Quantum Max Cut on a graph with 13 vertices and 24 edges, with weights

On 13 qubits, hᵢⱼ = (1 − SWAPᵢⱼ)/2 projects on a singlet. Bound the top eigenvalue λ of Σ w hᵢⱼ over the 24 edges:
w = 2 on 2–9, 3–12, 4–5, 5–7, 6–7, 8–10, 9–10, 11–13, 12–13
w = 1 on 1–2, 1–3, 1–4, 2–3, 2–4, 3–4, 5–6, 5–10, 6–13, 7–8, 7–12, 8–9, 9–13, 10–11, 11–12

Bounds are rounded outwards (lower ones down, upper ones up). Percentages come from the printed bounds, and the share of λ that the matching achieves is rounded down.

Any state's score bounds λ from below. A maximum cut, {1,5,6,8,9,11,12} | {2,3,4,7,10,13}, misses 2–3, 2–4, 3–4, 5–6, 8–9, 11–12, and scores 27/2 as a product state. Singlets on the matching 2–9, 3–12, 4–5, 6–7, 8–10, 11–13 leave 1/4 on the other edges, and score 12 + 21/4 = 17.25.

From above, a star of d edges has Σh ≤ (d+1)/2, so the positive parts of 2⟨h⟩ − 1 form a fractional matching. Its dual, yᵢ + yⱼ ≥ w with y = 3/2 on {3,13}, 1 on {2,4…10} and 1/2 on {11,12} (0 elsewhere), gives λ ≤ (33 + 12)/2 = 22.5.

Squares of Hermitian operators are nonnegative, and expand by h² = h and {hᵢⱼ, hᵢₖ} = (hᵢⱼ + hᵢₖ − hⱼₖ)/2. Images are under the 3 symmetries generated by (2 3 4)(5 9 12)(6 8 11)(7 10 13).
  (3 − (h₁,₂ + h₂,₃ + h₂,₄) − 2h₂,₉)² = 9 − 3(h₁,₂ + h₂,₃ + h₂,₄) − 5h₂,₉ − 0.5(h₁,₃ + h₁,₄ + h₃,₄) − (h₁,₉ + h₃,₉ + h₄,₉), weight 1, 3 images
  (9 − 4h₁,₂ − 2(h₂,₃ + h₂,₄) − 6h₂,₉)² = 81 − 36h₁,₂ − 20(h₂,₃ + h₂,₄) − 48h₂,₉ − 4(h₁,₃ + h₁,₄) − 12h₁,₉ − 2h₃,₄ − 6(h₃,₉ + h₄,₉), weight 3, 3 images
  (5 − 2(h₅,₇ + h₇,₈) − 3h₆,₇ − h₇,₁₂)² = 25 − 10(h₅,₇ + h₇,₈) − 13.5h₆,₇ − 5.5h₇,₁₂ − 3(h₅,₆ + h₆,₈) − 2h₅,₈ − (h₅,₁₂ + h₈,₁₂) − 1.5h₆,₁₂, weight 13, 3 images
  (9 − 7h₂,₉ − 2h₉,₁₀ − 3h₉,₁₃)² = 81 − 59.5h₂,₉ − 22h₉,₁₀ − 31.5h₉,₁₃ − 7h₂,₁₀ − 10.5h₂,₁₃ − 3h₁₀,₁₃, weight 2, 3 images
  (3 − 2(h₅,₆ + h₅,₇ + h₆,₇))² = 9 − 6(h₅,₆ + h₅,₇ + h₆,₇), weight 16, 3 images
The weighted sum is ≥ 0, with constant 3×9 + 3×3×81 + 3×13×25 + 3×2×81 + 3×16×9 = 2649. Dropping non-edges, each coefficient of −h should reach 135w:
  1–2, 1–3, 1–4: 3 + 2×0.5 + 3×36 + 2×3×4 = 136
  2–3, 2–4, 3–4: 2×3 + 0.5 + 2×3×20 + 3×2 = 132.5, short by 2.5 each
  2–9, 3–12, 4–5: 5 + 3×48 + 2×59.5 = 268, short by 2 each
  5–6, 8–9, 11–12: 13×3 + 16×6 = 135
  5–7, 9–10, 12–13: 13×10 + 2×22 + 16×6 = 270
  5–10, 7–12, 9–13: 13×5.5 + 2×31.5 = 134.5, short by 0.5 each
  6–7, 8–10, 11–13: 13×13.5 + 16×6 = 271.5
  6–13, 7–8, 10–11: 13×10 = 130, short by 5 each
Since h ≤ 1, λ ≤ (2649 + 30)/135 < 19.8445.

Diagonalization certifies 18.2984 ≤ λ ≤ 18.2985. Measured from the lower end, the stars are 23% off and these squares 8.4%. At level k of a hierarchy, a semidefinite program finds the best sum of squares of degree-k polynomials in Paulis or swaps:
  Pauli level 1 (26 moments): λ ≤ 24.5963, 34% off
  swap level 1 (741 moments, 0.5 s): λ ≤ 18.6369, 1.8% off
  Pauli level 2 (741 moments, 2 s): λ ≤ 18.4013, 0.56% off

Uncertified ⟨h⟩ at swap level 1 (in brackets, the top eigenstate), for one edge of each symmetry class: 0.49 (0.47) on 1–2, 0.29 (0.24) on 2–3, 0.86 (0.90) on 2–9, 0.17 (0.13) on 5–6, 0.52 (0.45) on 5–7, 0.42 (0.39) on 5–10, 0.78 (0.84) on 6–7, 0.54 (0.47) on 6–13.

Total spin 13/2 scores 0. For each lower total spin S, the top eigenvalue, and its bound from swap level 1 with ⟨hS²⟩ = S(S+1)⟨h⟩ imposed:
  S = 11/2, irrep [12,1], dimension 13 − 1 = 12: x/2 ≈ 4.850, where x⁴ − 22x³ + 163x² − 464x + 390 = 0; bound 4.935
  S = 9/2, irrep [11,2], dimension 78 − 13 = 65: 9.235; bound 9.577
  S = 7/2, irrep [10,3], dimension 286 − 78 = 208: 12.771; bound 13.387
  S = 5/2, irrep [9,4], dimension 715 − 286 = 429: 15.245; bound 16.111
  S = 3/2, irrep [8,5], dimension 1287 − 715 = 572: 17.167; bound 17.888
  S = 1/2, irrep [7,6], dimension 1716 − 1287 = 429: 18.298; bound 18.630
Only S = 1/2 has a bound reaching λ.

By the printed squares alone, the matching achieves 17.25/19.8445 ≥ 86.9% of λ.